9 repelling beads joined by 13 springs

Classical beads a to i move in three dimensions. Each of the springs ab, ag, bc, bi, cd, ci, de, dh, di, ef, eh, fg, hi has the energy r²/2, and each of the 36 pairs of beads adds 1/r³, r being their distance. Springs can cross. Enclose the lowest energy E₀.

Bounds are rounded outwards (lower ones down, upper ones up), the best c down, and energies in other dimensions up. Gaps come from the printed bounds.

For any w > 0, 1/r³ ≥ m(w) − wr²/2 with m = (5/2)(w/3)^(3/5), and equality at w = 3/r⁵. Giving each pair a weight w leaves Σ m(w) plus a quadratic form in the positions, with the matrix Ω = L − L(w), where L is the springs' graph Laplacian and L(w) that of the weights. So Ω ⪰ 0 proves E₀ ≥ Σ m(w).

Equal weights. The degrees are 2, 3, 3, 4, 3, 2, 2, 3, 4, and det(λ − L) = λ(λ − 3)(λ − 5)(λ² − 5λ + 3)(λ⁴ − 13λ³ + 58λ² − 103λ + 59). Its lowest nonzero root, 0.6972, must cover the eigenvalue 9w of L(w), so w = 0.07746 (rounded down) and E₀ ≥ 10.03.

Paths. There are 13, 12, 11 pairs at graph distances D = 1, 2, 3. Try w = c/D⁵. By Cauchy–Schwarz a pair's r² is at most D times the sum of r² along a shortest path, so it loads each spring there by c/D⁴, shared equally among such paths. The loads, divided by c, are
ab ef: 1 + 3/16 + 5/81 = 1.2492
bi de: 1 + (5/2)/16 + (19/6)/81 = 1.1953
ag fg: 1 + 2/16 + 4/81 = 1.1744
cd hi: 1 + 2/16 + (11/6)/81 = 1.1476
bc eh: 1 + (3/2)/16 + (11/6)/81 = 1.1164
di: 1 + 1/16 + (4/3)/81 = 1.079
ci dh: 1 + (1/2)/16 = 1.0313
Loads up to 1 keep Ω ⪰ 0, so c ≈ 0.8005. The unrounded c gives m ≈ 1.1316, 0.1414, 0.0419 and E₀ ≥ 16.86. Testing Ω directly allows c = 0.8597, for 17.60.

Free weights. E is convex in the Gram matrix of the beads, so its minimum in 8 dimensions is easy to find, and its unrounded distances give the best w, here rounded down.
pairs | D | r | w | m
ab ef | 1 | 1.340 | 0.693 | 1.03778
ag fg | 1 | 1.318 | 0.755 | 1.09254
bc eh | 1 | 1.297 | 0.818 | 1.14636
bi de | 1 | 1.326 | 0.73 | 1.07068
cd hi | 1 | 1.312 | 0.77 | 1.10551
ci dh | 1 | 1.235 | 1.04 | 1.32400
di | 1 | 1.268 | 0.914 | 1.22528
ac fh | 2 | 2.410 | 0.0369 | 0.17860
af | 2 | 2.326 | 0.044 | 0.19849
ai df | 2 | 2.379 | 0.0393 | 0.18548
bd ei | 2 | 2.053 | 0.0822 | 0.28880
bg eg | 2 | 2.358 | 0.0411 | 0.19053
bh ce | 2 | 2.447 | 0.0342 | 0.17064
ch | 2 | 2.210 | 0.0568 | 0.23135
ad fi | 3 | 2.804 | 0.0173 | 0.11337
ae bf | 3 | 2.823 | 0.0167 | 0.11099
ah cf | 3 | 3.081 | 0.0108 | 0.08545
be | 3 | 2.655 | 0.0227 | 0.13344
cg gh | 3 | 3.077 | 0.0108 | 0.08545
dg gi | 3 | 2.926 | 0.0139 | 0.09942
Ω has the diagonal 0.387, 0.562, 0.223, 0.393, 0.562, 0.387, 0.358, 0.223, 0.393, and exact elimination finds only the positive pivots 0.387, 0.319, 0.146, 0.127, 0.166, 0.05, 0.0009, 0.004. So E₀ ≥ 18.359. Weights of 14 digits (<0.01 s) give 18.375044, and with the best of 150 descents in 3D,
18.375044 ≤ E₀ ≤ 18.375045.

Relative to the upper bound, the gap is 45% with equal weights, 8.2% with paths, 4.2% with the best c and under 0.0001% with free weights. The relaxed optimum spans 3 dimensions (numerically), with Σx² = 10.6, 8.06, 1.42 along its principal axes. The best energies found in 1D (35.5351) and in 2D (19.3261) obey the same bound.